Closed-form bounds for a 15-site piece of the square lattice in the Hubbard model

The sites, with one orbital each, lie on a square grid:

 1   2   3
 4   5   6   7   8
     9  10  11  12
        13  14
            15

The 20 nearest-neighbour bonds are 1–2–3, 4–5–6–7–8, 9–10–11–12, 13–14–15, 1–4, 2–5, 3–6, 5–9, 6–10, 7–11, 8–12, 10–13 and 11–14. The Hamiltonian is H = −t Σ hᵢⱼ + U Σ nᵢ↑nᵢ↓, where hᵢⱼ = Σσ (c†ᵢσ cⱼσ + h.c.) hops along a bond. Here t = 1 and U = 2, so energies are in units of t.

We bracket E₀, the lowest energy of this finite lattice model with 15 electrons, from the bond graph and its spectrum. Working figures are rounded, while bounds come from interval arithmetic.

Bounds are rounded outwards (lower ones down, upper ones up), and working figures to the nearest. Gaps and percentages come from the printed bounds, and a percentage after “at least” is rounded down.

The graph is bipartite, with the eight sites 2, 4, 6, 8, 9, 11, 13 and 15 on one sublattice and seven on the other, so by Lieb's theorem the ground state has spin 1/2. Its adjacency matrix A has one zero eigenvalue, and the others are ±x, where y = x² solves y⁷ − 20y⁶ + 138y⁵ − 413y⁴ + 563y³ − 322y² + 59y − 3 = 0. So x = 3.03356, 2.32566, 1.58076, 1.31265, 0.94731, 0.43056 and 0.29008. Dropping the repulsion gives E₀ ≥ −2Σx ≥ −19.842.

At half filling the repulsion equals Σ(nᵢ − 1)². Give each site all of its repulsion and half of each hop. Its d neighbours act as one orbital with hopping √d/2, so that star's lowest energy is 0.5 − √(0.25 + d). With one of degree 1, seven of degree 2, three of degree 3 and four of degree 4, E₀ ≥ −0.6181 − 7×1.0000 − 3×1.3028 − 4×1.5616 = −17.7729.

Langer and Mattis's bound splits H − 7.5 by spin, into two copies of Tσ + 0.5Σsᵢ(nᵢσ − ½), where Tσ is one spin's hopping and sᵢ = 2nᵢ,−σ − 1 = ±1 is conserved. With s the diagonal matrix of those signs, each is at least −½tr√(A² + 0.25 − 0.5(As + sA)). Changing sign on one sublattice reverses only the last term, so by concavity it can be dropped:
E₀ ≥ 7.5 − tr√(A² + 0.25) ≈ 7.5 − 2(3.07449 + 2.37880 + 1.65795 + 1.40465 + 1.07117 + 0.65983 + 0.57805) − 0.5 = −14.64988, and the certified bound is E₀ ≥ −14.650.

Counting closed walks avoids the eigenvalues. From tr A² = 40, Jensen's inequality gives E₀ ≥ 7.5 − 15√(8/3 + 0.25) ≥ −18.118. The graph has 20 bonds, 40 two-bond paths, 79 three-bond paths, 19 three-armed stars, six 4-cycles, 29 tailed 4-cycles and five 6-cycles, so tr A⁴ = 2×20 + 4×40 + 8×6 = 248 and tr A⁶ = 2×20 + 12×40 + 6×79 + 12×19 + 48×6 + 12×29 + 12×5 = 1918. The Gauss rule with these moments of y = x² has nodes at the roots of 1060y² − 9425y + 7608, 0.8979 and 7.9936, with weights 11.2609 and 3.7391. It can only overestimate √(y + 0.25), whose fourth derivative is negative, so E₀ ≥ −15.301, which recovers 81% of the 3.468 that Jensen lost.

For upper bounds, let the two spins fill the negative levels of −A with opposite staggered potentials ±Δ. At Δ = 0.5, with ω = √(x² + Δ²), each eigenvalue ±x contributes −x²/ω to the hopping energy and Δ/ω to the total staggered moment.

x | eigenvalues | ω | x²/ω | Δ/ω
3.03356 | 2 | 3.07449 | 2.99317 | 0.16263
2.32566 | 2 | 2.37880 | 2.27371 | 0.21019
1.58076 | 2 | 1.65795 | 1.50716 | 0.30158
1.31265 | 2 | 1.40465 | 1.22668 | 0.35596
0.94731 | 2 | 1.07117 | 0.83777 | 0.46678
0.43056 | 2 | 0.65983 | 0.28095 | 0.75777
0.29008 | 2 | 0.57805 | 0.14557 | 0.86498
0.00000 | 1 | 0.50000 | 0.00000 | 1.00000

The hopping energy is −18.53002, and the moment per site is m = 0.482652. Each site's double occupancy is (1 − mᵢ²)/4, and uneven moments only lower the total, so this spin-density wave's repulsion is at most 7.5(1 − m²) ≈ 5.75285, and E₀ ≤ −12.777. A self-consistent unrestricted determinant reaches −12.828, with |n↑ − n↓| = 0.60 (13), 0.58 (15), 0.57 (8), 0.54 (12), 0.49 (1, 4, 11), 0.48 (9), 0.45 (7), 0.40 (2, 3, 5), 0.35 (10) and 0.32 (6, 14) on the sites in brackets.

A product of singlets puts the two-electron ground state on 1–4, 3–6, 5–9, 7–11, 8–12, 10–13 and 14–15 (1 − √5 = −1.2361 each), and leaves one electron on site 2. The other 13 bonds average to zero, so E₀ ≤ −8.652.

With the unrestricted determinant, −14.650 ≤ E₀ ≤ −12.828, a gap of 14% of that state's binding energy from separate sites. A matrix-product state of bond dimension 200 reaches −13.629, so at least 43% of that gap is on the upper side. Redoing the closed-form constructions at other U gives:

U | E₀ ≥ | ≤ spin-density wave | ≤ product of singlets | gap to the best of these
0.5 | −18.229 | −17.974 | −12.358 | 1.4%
1 | −16.861 | −16.130 | −10.930 | 4.5%
4 | −11.508 | −8.437 | −5.798 | 36%
8 | −7.845 | −4.751 | −3.304 | 65%
16 | −4.605 | −2.466 | −1.723 | 87%